A moment hierarchy for spins 3/2 on an 11-site fragment of the body-centred cubic lattice

All 11 sites have spin s = 3/2. H = Σ J Sᵢ·Sⱼ over 16 bonds:
J = 1 on 1–3, 1–4, 2–5, 2–6, 3–6, 3–7, 4–6, 4–7, 5–8, 5–9, 6–8, 6–9, 6–10, 7–10, 8–11, 9–11
It has 4,194,304 states and 8 site symmetries. Enclose its ground-state energy E₀.

Bounds are rounded outwards (lower ones down, upper ones up). Gaps and percentages come from the printed bounds.

Luttinger–Tisza. As a matrix, J + diag(μ) ⪰ 0 for μ = 2 on {1,2,10,11}, 3 on {3,4,5,7,8,9} and 6 on {6}. Then H + ½Σ μSᵢ² is a sum of squares, and E₀ ≥ −½Σ μ s(s+1) = −½(4×2×3.75 + 6×3×3.75 + 6×3.75) ≥ −60.000. With s² instead, unentangled states have ⟨H⟩ ≥ −36.000.

Or split H into solvable pieces and their symmetry images, and add up the minima. S(A) sums the spins on the sites A:
  S₆·S(2,3,4,8,9,10) ≥ −(3/2)×(9 + 1) = −15
  S₅·S(2,8,9) ≥ −(3/2)×(9/2 + 1) = −8.25; likewise S₇·S(3,4,10)
  S₁·S(3,4) ≥ −(3/2)×(3 + 1) = −6; likewise S₁₁·S(8,9)
So E₀ ≥ −15 − 2×8.25 − 2×6 = −43.5. Luttinger–Tisza's optimum would make S₆·S(2,3,4,8,9,10) ≈ −22.5, below its minimum.

From above, couple spins of sizes a and b to c (a ⊗ b → c), step by step. In a coupled state Sᵢ acts as gᵢS(A) (projection theorem), with g = 1 at first. Joining A to B adds the energy K times the product S(A)·S(B), where K = Σ J gᵢgⱼ over the bonds between them:
  Align S(1,7) to 3: g = 1/2.
  Align S(2,8,9) to 9/2: g = 1/3.
  Align S(3,4,10) to 9/2: g = 1/3.
  Align S(5,11) to 3: g = 1/2.
  S(2,8,9) with S(5,11), 9/2 ⊗ 3 → 3/2: product (3.75 − 24.75 − 12)/2 = −16.5, K = 5×1×(1/3)×(1/2) = 5/6, energy −13.75; g scales by (24.75 − 16.5)/3.75 = 11/5 and −6/5.
  S(1,7) with S(3,4,10), 3 ⊗ 9/2 → 3/2: product (3.75 − 12 − 24.75)/2 = −16.5, K = 5×1×(1/3)×(1/2) = 5/6, energy −13.75; g scales by (12 − 16.5)/3.75 = −6/5 and 11/5.
  S(1,3,4,7,10) with S(2,5,8,9,11), 3/2 ⊗ 3/2 → 3: product (12 − 3.75 − 3.75)/2 = 2.25, K = 0, energy 0; g scales by 1/2 and 1/2.
  S(1…5,7…11) with S₆, 3 ⊗ 3/2 → 3/2: product (3.75 − 12 − 3.75)/2 = −6, K = 6×1×(11/30) = 2.2, energy −13.2.
So E₀ ≤ −2×13.75 − 13.2 = −40.7, with S = 3/2.

Matrix-product states of spin 3/2 keeping 10, 30 and 65 multiplets (1 s) certify E₀ ≤ −42.044, −42.0462 and −42.0462. From below, minimize ⟨H⟩ over moments that obey ⟨O†O⟩ ≥ 0 for O in a growing span of operators, and two commutator conditions that any ground state meets. Quadratics are Sᵢ·Sⱼ, Sᵢ×Sⱼ and the symmetric traceless tensors SᵢᵃSⱼᵇ (also with i = j). Gaps are relative to the best trial energy, −42.0462:
  the identity and the 11 spins, which is Luttinger–Tisza with the best μ (21 moments, <0.1 s): E₀ ≥ −60.000, gap 43%
  + quadratics on the 16 bonds (143 moments, <0.1 s): E₀ ≥ −42.855, gap 1.9%
  + quadratics on 37 pairs within distance 2 (344 moments, 0.2 s): E₀ ≥ −42.189, gap 0.34%
  + quadratics on all 55 pairs (442 moments, 0.3 s): E₀ ≥ −42.111, gap 0.15%
  + ⟨[H, Sᵢ·Sⱼ×Sₖ]⟩ = 0 (442 moments, 0.2 s): E₀ ≥ −42.102, gap 0.13%
  + ⟨[O†, [H, O]]⟩ ≥ 0 (442 moments, 0.8 s): E₀ ≥ −42.096, gap 0.12%
  + Sᵢ(Sⱼ·Sₖ) and Sᵢ·Sⱼ×Sₖ on connected sites (1565 moments, 2 s): E₀ ≥ −42.0488, gap 0.0062%
So −3.82262 ≤ E₀/11 ≤ −3.82238. Entanglement gains at least −36 + 42.0462 = 6.0462, and the enclosure's width, 0.0026, is 0.043% of that.

The quadratics gain 17.889 in reaching −42.111. That bound falls to −43.535 (8% of the gain lost) without Sᵢ·Sⱼ, falls to −51.324 (52% of the gain lost) without Sᵢ×Sⱼ and barely changes without the tensors.

Uncertified mean ⟨Sᵢ·Sⱼ⟩ in the last relaxation (trial state in brackets), for 24 of the 55 pairs:
  distance 1: −2.86 (−2.86) on 4 pairs like 1–3, −2.81 (−2.81) on 2 pairs like 2–5, −2.48 (−2.48) on 2 pairs like 2–6, −2.36 (−2.36) on 4 pairs like 3–6, −2.64 (−2.64) on 4 pairs like 3–7
  distance 2: 2.10 (2.10) on 2 pairs like 1–6, 2.19 (2.19) on 2 pairs like 1–7
  distance 3: −1.99 (−1.99) on 2 pairs like 1–2
  distance 4: 1.76 (1.76) on 2 pairs like 1–5
The pieces' gap of 3.5% arises as the trial state's unrounded correlations give S₆·S(2,3,4,8,9,10) ≈ −14.42 against −15, S₅·S(2,8,9) ≈ −8.10 against −8.25 and S₁·S(3,4) ≈ −5.71 against −6.

With ⟨H⟩ at most the trial energy, quadratics and commutators certify that in any ground state ⟨Sᵢ·Sⱼ⟩, averaged over the 4 pairs like 3–6, is in [−2.39, −2.33], below the unentangled limit −2.25. Likewise 3.6 ≤ S(S+1) ≤ 4.1, so the total spin is 3/2. As no loop is frustrated, Lieb–Mattis agrees.